Two-orbital bosons with pair exchange on the rectangular lattice at filling 1/2

Each site of the infinite rectangular lattice holds any number of bosons a and b, with n = n_a + n_b. A site has 2 horizontal bonds and 2 vertical bonds.
H = −Σ_horizontal K_ij − ½ Σ_vertical K_ij + Σ u_i, with K_ij = a_i†a_j + b_i†b_j + h.c. and u = 9.6n(n − 1) − 1.6(a†² + b†²)(a² + b²).
Bound e, the lowest energy per site at mean density ⟨n⟩ = 1/2.

Bounds and percentage ranges are rounded outwards (lower ends down, upper ends up). Gaps and other percentages come from the printed numbers.

Anderson's bound writes H as a sum of overlapping cluster Hamiltonians h, each at least its lowest level. Single bonds need no chemical potential here. Each h conserves N = Σ n, so small N can be diagonalized (levels at or near the minimum are rounded down, to certified floors). For the tail of large N, h is bounded by a sum of one-site floors, since ±K_ij ≤ n_i + n_j, and (a†² + b†²)(a² + b²) ≤ n² gives u ≥ −9.6n + 8n².
A horizontal bond has h = −K₁₂ + (1/3)(u₁ + u₂). On |b, b⟩, |a, b⟩, |a, a⟩, |b², 0⟩, |ab, 0⟩, |a², 0⟩ (symmetrized) it is [0, 0, 0, −2, 0, 0; 0, 0, 0, 0, −2, 0; 0, 0, 0, 0, 0, −2; −2, 0, 0, 16/3, 0, −16/15; 0, −2, 0, 0, 6.4, 0; 0, 0, −2, −16/15, 0, 16/3]. For N = 0…2 the lowest levels are 0, −1.0001, −0.791. For whole n the floor is (8/3)n² − 4.2n ≥ 3n − 68/15 on each end, so h ≥ 3N − 136/15, which is at least −0.0667 from N = 3 on.
A vertical bond has 1/2 times the h of a horizontal bond.
So e ≥ −1.0001 − 0.5001 ≥ −1.501.

For the star of bonds around a site, let h be 0.53u + 0.42n at the centre, plus the mean of 0.31u + 0.27n − K over its 2 horizontal neighbours, plus the mean of 0.16u + 0.09n − 0.5K over its 2 vertical neighbours. For N = 0…7 the lowest levels are 0, −0.538, −0.7097, −0.7091, −0.565, −0.035, 0.964, 2.155. For whole n the floor is 4.24n² − 6.168n ≥ 2n − 3.928 on the centre, 1.24n² − 1.853n ≥ 2n − 2.746 on each of 2 tips and 0.64n² − 0.973n ≥ 2n − 3.386 on each of 2 tips, so h ≥ 2N − 16.192, which is at least −0.192 from N = 8 on. The stars add up to H with u replaced by u + 0.78n, so e ≥ −0.39 − 0.7097 ≥ −1.100.

Trial states bound e from above. The best Gutzwiller product of one-site states that was found has probabilities P(0), P(1), … ≈ 0.510, 0.480, 0.010, <0.001, … with a condensate amplitude of 0.59. From its unrounded amplitudes, on-site energy 0.147 and hopping −1.048 give e ≤ −0.901. Products of clusters of 2 sites, holding 1/2 of the horizontal bonds, give −0.927. Those of 4 sites, holding 3/4 of the horizontal bonds, give −0.942.

In the table, a cluster's bonds first have equal weights within a class, each with its share of its ends. Then each u, n and bond gets its own weight. The chemical potential is optimized for every entry. Sectors up to the listed N are certified one by one, on symmetric states, which hold the lowest level by Perron–Frobenius. Gaps from the reweighted bounds to −0.942 are relative to T = 1.08, the size of the hopping energy in the cluster product.
clusters | sites | N ≤ | states in the largest sector | e ≥ (equal) | e ≥ (reweighted) | gap | seconds
bonds | 2, 2 | 18 | 670 | −1.501 | −1.501 | 52% | 0.5
pairs of adjacent bonds of one class | 3, 3 | 5 | 136 | −1.203 | −1.202 | 24% | 0.2
4-rings | 4 | 6 | 444 | −1.222 | −1.222 | 26% | 0.06
stars | 5 | 8 | 7462 | −1.102 | −1.100 | 15% | 1
two 4-rings on one bond | 6, 6 | 9 | 42440 | −1.128 | −1.093 | 14% | 19

Once averaged over the lattice's symmetries, a state has the same ⟨n⟩, ⟨u⟩ and ⟨K⟩ throughout each class, and reweighting exploits that. The optimum of the equally weighted two 4-rings on one bond has these uncertified averages (leaving out a cluster whose bonds' best weights are nearly 0, where any missing share lies):
part | averages | its best share of the class's u or K
α: 4 sites of degree 2 | ⟨n⟩ = 0.50, ⟨u⟩ = 0.105 | 0.35
β: 2 sites of degree 3 | ⟨n⟩ = 0.50, ⟨u⟩ = 0.120 | 0.64
4 horizontal bonds α–β | ⟨K⟩ = 0.84 | 1.00
2 vertical bonds α–α | ⟨K⟩ = 0.79 | 0.14
1 vertical bond β–β | ⟨K⟩ = 0.69 | 0.85
After reweighting, ⟨u⟩ = 0.120 on sites, ⟨K⟩ = 0.82 on horizontal bonds and ⟨K⟩ = 0.79 on vertical bonds. Leaving the weights of n, of u or of the bonds unoptimized gives −1.103, −1.116 or −1.127. With all weights free, also making equivalent sites agree on every P(n) up to n = 4 adds nothing visible. Thus −1.093 ≤ e ≤ −0.942, and the Gutzwiller bound is too high by 3.7% to 18% of T.

With the hopping scaled by s, using reweighted stars:
s | e ≥ | Gutzwiller e ≤
1/4 | −0.247 | −0.196
1/2 | −0.515 | −0.412
3/4 | −0.800 | −0.648
5/4 | −1.411 | −1.171
3/2 | −1.732 | −1.456
2 | −2.395 | −2.059
As e is concave in s, the true hopping energy at s = 1 is at least (−2.395 + 0.942)/1 = −1.453 and at most (−0.942 + 0.247)/0.75 < −0.926.